Weighted clusters for the spin-1 bilinear-biquadratic model on the bond-decorated Shastry–Sutherland lattice, J = (1, 1, 1), b = 0.8

Spins 1 sit on the infinite Shastry–Sutherland lattice with an extra site on every bond. Its 2D cell has 14 sites (A1 to A4, B1 to B8, C1, C2), and B6(0,−1) is B6 shifted by (0,−1) cells. Each cell's 20 bonds form three symmetry classes:
class 1, J₁ = 1: A1–B3, A1–B4, A2–B2, A2–B5, A3–B6(0,−1), A3–B8, A4–B1, A4–B7 (making three-site paths)
class 2, J₂ = 1: A1–B1, A1–B2, A2–B4(1,0), A2–B6, A3–B5, A3–B7, A4–B3(0,−1), A4–B8(−1,0) (making three-site paths)
class 3, J₃ = 1: A1–C1, A2–C2, A3–C1(1,−1), A4–C2 (making three-site paths)
H = Σ J [Sᵢ·Sⱼ + b (Sᵢ·Sⱼ)²] counts each bond once, with b = 0.8 and ħ = 1. Bound the ground-state energy per site, e.

Bounds are rounded outwards (lower ones down, upper ones up). Gaps and percentages come from the printed numbers.

Let c₁, c₂, c₃ be the means of ⟨S·S⟩ over each class and q₁, q₂, q₃ those of ⟨(S·S)²⟩ over each class. Then e = (4/7)c₁ + (4/7)c₂ + (2/7)c₃ + (16/35)q₁ + (16/35)q₂ + (8/35)q₃. One bond has S·S = −2, −1, 1 at total spin 0, 1, 2, with levels 1.2, −0.2, 1.8. Term by term, e ≥ −(10/7) × 0.2 > −0.2858.

Any state bounds e from above. These repeat a unit along the given cell vectors, perhaps with commuting or disjoint gates on top, so that interval arithmetic can evaluate them on the infinite lattice.
optimized unit | repeated by | e ≤
14 unentangled spins | (1,0) (0,1) | 0.8572
two 10-site and one 8-site cluster | (1,0) (0,2) | 0.6519
one 10-site, one 9-site, one 5-site and one 4-site cluster joined by seven 3-site and one 2-site gate | (1,1) (1,−1) | 0.5742

For Anderson's cluster bound, spread one cell's total couplings, 8 for c₁, 8 for c₂, 4 for c₃, 6.4 for q₁, 6.4 for q₂ and 3.2 for q₃, over the matching terms in a cluster, to make an operator W. Averaged over its symmetry copies, ⟨W⟩ = 14e in the ground state, so e ≥ λ/14 for its lowest eigenvalue λ. The weights can be tuned, and other terms added with weights that cancel over equivalent places, since neither changes that average. These are five of 38 clusters tried with tuned weights, each the best trade-off of bound and simplicity in its size range, except IV, picked as a weaker contrast:
I, a class-1 bond with three of its five neighbours: A1, B3, C1, B2, B1
II, A1 with its five neighbours: A1, C1, B3, B4, B1, B2
III, A1 with its five neighbours and two further sites: A1, C1, B3, B4, B1, B2, A2(−1,0), A4(0,1)
IV, a class-3 bond with two of its five neighbours and four further sites: A1, C1, B1, B2, A2, A4, B3(0,−1), B4(1,0)
V, A1 with its five neighbours and four further sites: A1, C1, A3(−1,1), B1, B2, A2, A4, C2, B3, B4

The table has certified lower bounds on e, with the number of free weights in brackets. The gap is from a row's best bound to the best trial state's energy, relative to 0.9496, that state's depth below the infinite-temperature energy 32/21.
cluster | sites | bonds by class | equal weights | tuned weights | added pair terms | added four-site terms | gap | seconds
I | 5 | 1+2+1 | 0.2449 | 0.2449 (2) | 0.2449 (4) | 0.2449 (5) | 35% | <0.1
II | 6 | 2+2+1 | 0.4971 | none free | none free | none free | 8.1% | <0.1
III | 8 | 2+4+1 | 0.3512 | 0.4972 (2) | none free | none free | 8.1% | 0.9
IV | 8 | 2+4+1 | 0.0027 | 0.1210 (2) | none free | none free | 48% | 0.8
V | 10 | 4+2+4 | 0.2814 | 0.4978 (6) | 0.4983 (12) | not run | 8.0% | 77
On V, tuned weights close 74% of the gap from 0.2814 and added pair terms 0.17%. The 6 sites of II beat the 8 of IV by 0.3761.

Number the sites of II from 1 to 6. Equal weights put 4 for c₁ on 1–3, 1–4; 4 for c₂ on 1–5, 1–6; 4 for c₃ on 1–2; 3.2 for q₁ on 1–3, 1–4; 3.2 for q₂ on 1–5, 1–6; 3.2 for q₃ on 1–2. For total Sᶻ = 1, 2, 3, 4, 5, W's lowest levels are 6.9605, 6.9605, 6.9605, 9.0082, 12.0000, and no other sector goes below the least of them. Interval Cholesky factorization proves W ≥ 6.9604, so e ≥ 0.4971.

The best lower bound is the table's entry for V with added pair terms, whose certificate isn't printed. So 0.4983 ≤ e ≤ 0.5742, which is 0.2830 to 0.3589 below the unentangled state's 0.8572.
uncertified mean | optimum of cluster V | best trial state | difference × coefficient in e
c₁ | −0.7241 | −0.6936 | 0.0174
c₂ | −0.6979 | −0.6850 | 0.0074
c₃ | −0.6950 | −0.6792 | 0.0045
q₁ | 1.2998 | 1.3617 | 0.0283
q₂ | 1.3330 | 1.3650 | 0.0146
q₃ | 1.3384 | 1.3540 | 0.0036
The last column adds up to 0.0758, which differs from cluster V's gap of 0.0759 owing to rounding.

Retuning cluster III, without added terms, at other values of b gives these bounds, beside some of its uncertified means:
b | e ≥ | q₁ | q₂ | q₃
0.2 | −1.0866 | 2.16 | 2.17 | 2.17
0.4 | −0.4780 | 2.08 | 2.09 | 2.08
0.6 | 0.0920 | 1.52 | 1.66 | 1.30
1 | 0.8571 | 1.17 | 1.16 | 1.12
1.2 | 1.1508 | 1.03 | 1.03 | 1.00
1.6 | 1.7322 | 1.02 | 1.01 | 1.00
Used as a trial state at another b, the original ground state has energy e + ((4/7)q₁ + (4/7)q₂ + (2/7)q₃)(b − 0.8), which can't be below that row's bound. Since e ≤ 0.5742, b = 1.6 gives (4/7)q₁ + (4/7)q₂ + (2/7)q₃ ≥ (1.7322 − 0.5742)/0.8 ≥ 1.447 and b = 0.6 gives (4/7)q₁ + (4/7)q₂ + (2/7)q₃ ≤ (0.0920 − 0.5742)/(−0.2) ≤ 2.411.